Heat-bath dynamics of the Blume–Capel chain

Each site of an infinite chain has a spin +, 0 or −. A configuration's weight has a factor 4 for each bond ++ or −−, 1/4 for each bond +− or −+ and 2 for each spin 0. At rate 1 each site is redrawn given all the others. Bound the generator's gap Δ in equilibrium.

All bounds are rounded outwards (lower ones down, upper ones up). The percentage width comes from the printed bounds, as does the factor after “at least”, which is rounded down.

Minus the generator is H = Σhᵢ, with projectors hᵢ = 1 − (conditional average over site i). In each context, with a dot for that site, the odds of +:0:− are
256:32:1 in +·+
16:8:1 in +·0 0·+
1:2:1 in +·− 0·0 −·+
1:8:16 in 0·− −·0
1:32:256 in −·−

Path coupling gives Δ ≥ κ if a one-site difference between two copies always heals faster, by κ, than it spreads. The difference heals at rate 1, and spreads at the total variation by which it shifts a neighbour's law. When the site beyond is +, 0, −, that is:
difference | either side | worst total
+/0 | 1776/7225, 39/100, 39/100 | 39/50
+/− | 735/1156, 3/5, 735/1156 | 735/578
0/− | 39/100, 39/100, 1776/7225 | 39/50
So κ = 1 − 735/578 = −157/578, which fails.

H² is H plus anticommutators, and only nearby ones can be negative. They obey {hᵢ,hⱼ} ≥ −c(hᵢ + hⱼ), with c the largest canonical correlation below 1 between the two sites, given the rest. The leading cases, one for each nonzero value:
context | joint weights | c²
+··+ | [[256,32,1], [32,16,2], [1,2,1]] | 0.122
+··0 | [[256,128,16], [32,64,32], [1,8,16]] | 0.251
+··− | [[256,512,256], [32,256,512], [1,32,256]] | 0.251
0··0 | [[16,8,1], [8,16,8], [1,8,16]] | (2500x − 81)(25x − 9) = 0, x = 9/25
So c ≤ 3/5: H² ≥ (1 − 2c)H has coefficient −1/5 and fails.

The transfer matrix on +, 0, − is [[16,8,1], [4,8,4], [1,8,16]]/4. From (4x − 15)(4x² − 25x + 18) = 0 its top eigenvalue is (25 + √337)/8, with left vector (1, 1.170, 1) and right (1, 0.5848, 1). Unrounded, these give P(++) = 0.275, P(+0) = 0.0804, P(+−) = 0.0172, P(0+) = 0.0804, P(00) = 0.0941, P(0−) = 0.0804, P(−+) = 0.0172, P(−0) = 0.0804, P(−−) = 0.275, which add up to 1 before rounding.

Upper bounds. A test function Σₓe^(ikx)uₓ gives Δ ≤ f/S, its Dirichlet form over its variance, per site. Below, [w] is 1 where the string w occurs and 0 elsewhere. For u = spin at k = 0, f sums probability × rate × |change|² over one direction of each move that contributes: +(0→+)+ 0.02537 × 256/289 × 1; +(0→+)0 0.02967 × 16/25 × 1; +(0→+)− 0.02537 × 1/4 × 1; +(−→+)+ 0.0007927 × 256/289 × 4; +(−→+)0 0.003709 × 16/25 × 4; +(−→+)− 0.01268 × 1/4 × 4; +(−→0)+ 0.0007927 × 32/289 × 1; +(−→0)0 0.003709 × 8/25 × 1; +(−→0)− 0.01268 × 1/2 × 1; 0(0→+)+ 0.02967 × 16/25 × 1; 0(0→+)0 0.03471 × 1/4 × 1; 0(0→+)− 0.02967 × 1/25 × 1; 0(−→+)+ 0.003709 × 16/25 × 4; 0(−→+)0 0.01735 × 1/4 × 4; 0(−→+)− 0.05935 × 1/25 × 4; 0(−→0)+ 0.003709 × 8/25 × 1; 0(−→0)0 0.01735 × 1/2 × 1; 0(−→0)− 0.05935 × 8/25 × 1; −(0→+)+ 0.02537 × 1/4 × 1; −(0→+)0 0.02967 × 1/25 × 1; −(0→+)− 0.02537 × 1/289 × 1; −(−→+)+ 0.01268 × 1/4 × 4; −(−→+)0 0.05935 × 1/25 × 4; −(−→+)− 0.2029 × 1/289 × 4; −(−→0)+ 0.01268 × 1/2 × 1; −(−→0)0 0.05935 × 8/25 × 1; −(−→0)− 0.2029 × 32/289 × 1. S is the Fourier sum of the covariances at all distances, and both come from unrounded values. The best few distinct bounds from each length of string, with k the best multiple of π/2 or π/3 for each u:
u | mean | covariance at distance 0, 1, … | k | S | f | Δ ≤
spin | 0 | 0.745, 0.516, 0.357 | 0 | 4.092 | 0.2549 | 0.0623
[+] | 0.373 | 0.234, 0.136, 0.0903 | 0 | 1.088 | 0.1059 | 0.0974
[0] | 0.255 | 0.190, 0.0291, 0.00446 | 0 | 0.2586 | 0.1685 | 0.652
[+] − [0] | 0.118 | 0.614, 0.194, 0.0992 | 0 | 1.6049 | 0.44295 | 0.276
[++] | 0.275 | 0.199, 0.127, 0.0742 | 0 | 0.91918 | 0.15445 | 0.169
[+0] | 0.0804 | 0.0739, −0.00647, −0.000991 | 0 | 0.0587 | 0.0554 | 0.944
[+++] | 0.203 | 0.162, 0.109, 0.0694 | 0 | 0.7710 | 0.1966 | 0.255
[++0] | 0.0593 | 0.0558, −0.00352, −0.00352 | 0 | 0.04046 | 0.03874 | 0.958
Optimizing u on 2, 3, 4, 5 sites (6, 18, 54, 162 parameters, 0.09 s) gives Δ ≤ 0.0614, 0.0597, 0.0595, 0.0594 at k = 0.

Lower bounds. Let εₘ be the least nonzero level of m consecutive terms with the worst fixed boundary. Terms more than 1 apart commute, so their products are ≥ 0, and ‖h‖ ≤ 1. Squaring the block and adding its translates, as Knabe did, then gives Δ ≥ (mεₘ − 1)/(m − 1), which no length below makes positive. A semidefinite program also finds a γ for which H² − γH splits into positive m-term pieces and positive distant products, so Δ ≥ γ.
m | largest matrix | εₘ ≥ | that boundary | unknowns in the program | γ | seconds
2 | 9 | 2/5 | 0…0 | 27 | fails (≈ −0.052) | 0.01
3 | 27 | 0.2334 | 0…0 | 324 | 0.0244 | 0.09
4 | 81 | 0.1671 | 0…0 | 3159 | 0.0489 | 6
5 | 243 | 0.1341 | 0…0 | – | not run | 0.2

So 0.0489 ≤ Δ ≤ 0.0594, a width of 18% of the upper bound. The level ε₅ exceeds Δ by a factor of at least 2.2.